Rydberg blockade on a 15-site fragment of the simple cubic lattice, at detuning Δ = 3

Among 15 atoms, the blockaded pairs are 1–2, 1–7, 2–3, 2–8, 3–9, 4–5, 4–7, 5–6, 5–8, 6–9, 7–8, 7–10, 7–13, 8–9, 8–11, 8–14, 9–12, 9–15, 10–11, 11–12, 13–14, 14–15. No such pair may be doubly excited. In units of half the Rabi frequency, H = −Σ σˣᵢ − Δk on the allowed configurations, where k counts excited atoms and Δ = 3. Bound the lowest energy E₀.

Bounds, including those on Hψ/ψ, ⟨k⟩ and the cliques' levels, are rounded outwards (lower ones down, upper ones up). Widths come from the printed bounds.

Keeping the blockade only inside the cliques {1,7}, {2,3}, {4}, {5,6}, {8}, {9,12}, {10,11}, {13}, {14,15} enlarges the space, which can only lower the energy. Each clique is then a superatom whose drive grows as √size, with lowest level −(3 + √(9 + 4×2))/2 > −3.562 and −(3 + √(9 + 4×1))/2 > −3.303, so E₀ ≥ −6×3.562 − 3×3.303 = −31.281.

Off-diagonal elements are ≤ 0, so E₀ ≥ min Hψ/ψ for any ψ > 0 (Barta). The N(k) configurations with k excitations leave at most F(k) atoms free to be excited. Take ψ = 2.08ᵏ. Then Hψ/ψ (last column) is lowest for an excited set that leaves the most free:
k | N | such a set | its free atoms | F | −k/2.08 − 3k − 2.08F ≥
0 | 1 | {} | {1…15} | 15 | −31.2
1 | 15 | {1} | {3,4,5,6,8…15} | 12 | −28.45
2 | 83 | {1,3} | {4,5,6,8,10…15} | 10 | −27.77
3 | 224 | {1,3,4} | {6,8,10…15} | 8 | −27.09
4 | 321 | {1,3,4,6} | {8,10…15} | 7 | −28.49
5 | 250 | {1,3,4,6,10} | {8,12,13,14,15} | 5 | −27.81
6 | 115 | {1,3,4,6,10,12} | {8,13,14,15} | 4 | −29.21
7 | 40 | {1,3,4,6,8,10,12} | {13,15} | 2 | −28.53
8 | 9 | {1,3,4,6,8,10,12,13} | {15} | 1 | −29.93
9 | 1 | {1,3,4,6,8,10,12,13,15} | {} | 0 | −31.33
So this ψ gives E₀ ≥ −31.33. From above, ψ = 3.7ᵏ weights the rows by N×13.69ᵏ, mostly k = 6 (2.3%), k = 7 (11.1%), k = 8 (34.2%) and k = 9 (52.0%). The unrounded weights give ⟨k⟩ ≥ 8.3497, so E₀ ≤ −(3 + 2/3.7)⟨k⟩ ≤ −29.56.

Now let ψ be any function of k. Barta gives E₀ ≥ −29.86 if every ratio r(k) = ψ(k+1)/ψ(k) has F(k)r(k) ≤ 29.86 − 3k − k/r(k−1). Rounding each down:
  r(0) = 29.86/15 → 1.99
  r(1) = (29.86 − 3 − 1/1.99)/12 → 2.196
  r(2) = (29.86 − 6 − 2/2.196)/10 → 2.294
  r(3) = (29.86 − 9 − 3/2.294)/8 → 2.444
  r(4) = (29.86 − 12 − 4/2.444)/7 → 2.317
  r(5) = (29.86 − 15 − 5/2.317)/5 → 2.54
  r(6) = (29.86 − 18 − 6/2.54)/4 → 2.374
  r(7) = (29.86 − 21 − 7/2.374)/2 → 2.955
  r(8) = (29.86 − 24 − 8/2.955)/1 → 3.152
and finally 29.86 − 27 − 9/3.152 ≈ 0.0047 ≥ 0. This is a tridiagonal eigenproblem with squared off-diagonals (k+1)F(k) = 15, 24, 30, 32, 35, 30, 28, 16, 9. Rayleigh's upper bound replaces F(k) by its mean (k+1)N(k+1)/N(k), giving 15, 2²×83/15 ≈ 22.1, 3²×224/83 ≈ 24.3, 4²×321/224 ≈ 22.9, 5²×250/321 ≈ 19.5, 6²×115/250 ≈ 16.6, 7²×40/115 ≈ 17.0, 8²×9/40 ≈ 14.4, 9²×1/9 ≈ 9.00.

Or each excited atom brings its own factor:
atoms | neighbours | factor | true occupation ≈
1, 3, 4, 6, 10, 12, 13, 15 | 1: {2,7} | 3 | 0.92
2, 5, 11, 14 | 2: {1,3,8} | 0.5 | <0.0001
7, 9 | 7: {1,4,8,10,13} | 0.5 | <0.0001
8 | 8: {2,5,7,9,11,14} | 3 | 0.92
Of the 1059 configurations, none is worse than the first of these three:
  none excited, all free: −9×3 − 6×0.5 ≥ −30.000
  {2,5,7,9,11,14} excited, none free: −18 − 6/0.5 ≥ −30.000
  {1,3,4,6,8,10,12,13,15} excited, none free: −27 − 9/3 ≥ −30.000
So E₀ ≥ −30.000, against −31.33 with one factor.

Barta's and Rayleigh's bounds, each optimized separately, with parameters counted after symmetry and widths relative to the 2.72533 that driving provably gains below −27:
  ψ(k), from the two tridiagonal eigenvalues (9 parameters): [−29.8575, −29.5746], 10%
  a factor per excited atom (4 parameters): [−30.0000, −29.7253], 10%
  × a function of k (12 parameters): [−29.7392, −29.7253], 0.51%
  × a factor per free atom (16 parameters): [−29.72592, −29.72532], 0.022%
  × second-neighbour pair factors (21 parameters): [−29.72536, −29.72533], 0.0011%
  eigenvector (all 1059 configurations): [−29.72534, −29.72533]

Eigenvectors also give E₀ ≥ −27.6773 at Δ = 2.75 and −31.7977 at 3.25. By concavity in Δ, the ground state's ⟨k⟩ lies between 4(29.72533 − 27.6773) = 8.19212 and 4(31.7977 − 29.72533) = 8.28948. So a measurement finds the one maximum independent set with probability ≥ ⟨k⟩ − 8 ≥ 0.19212 (numerically 0.45).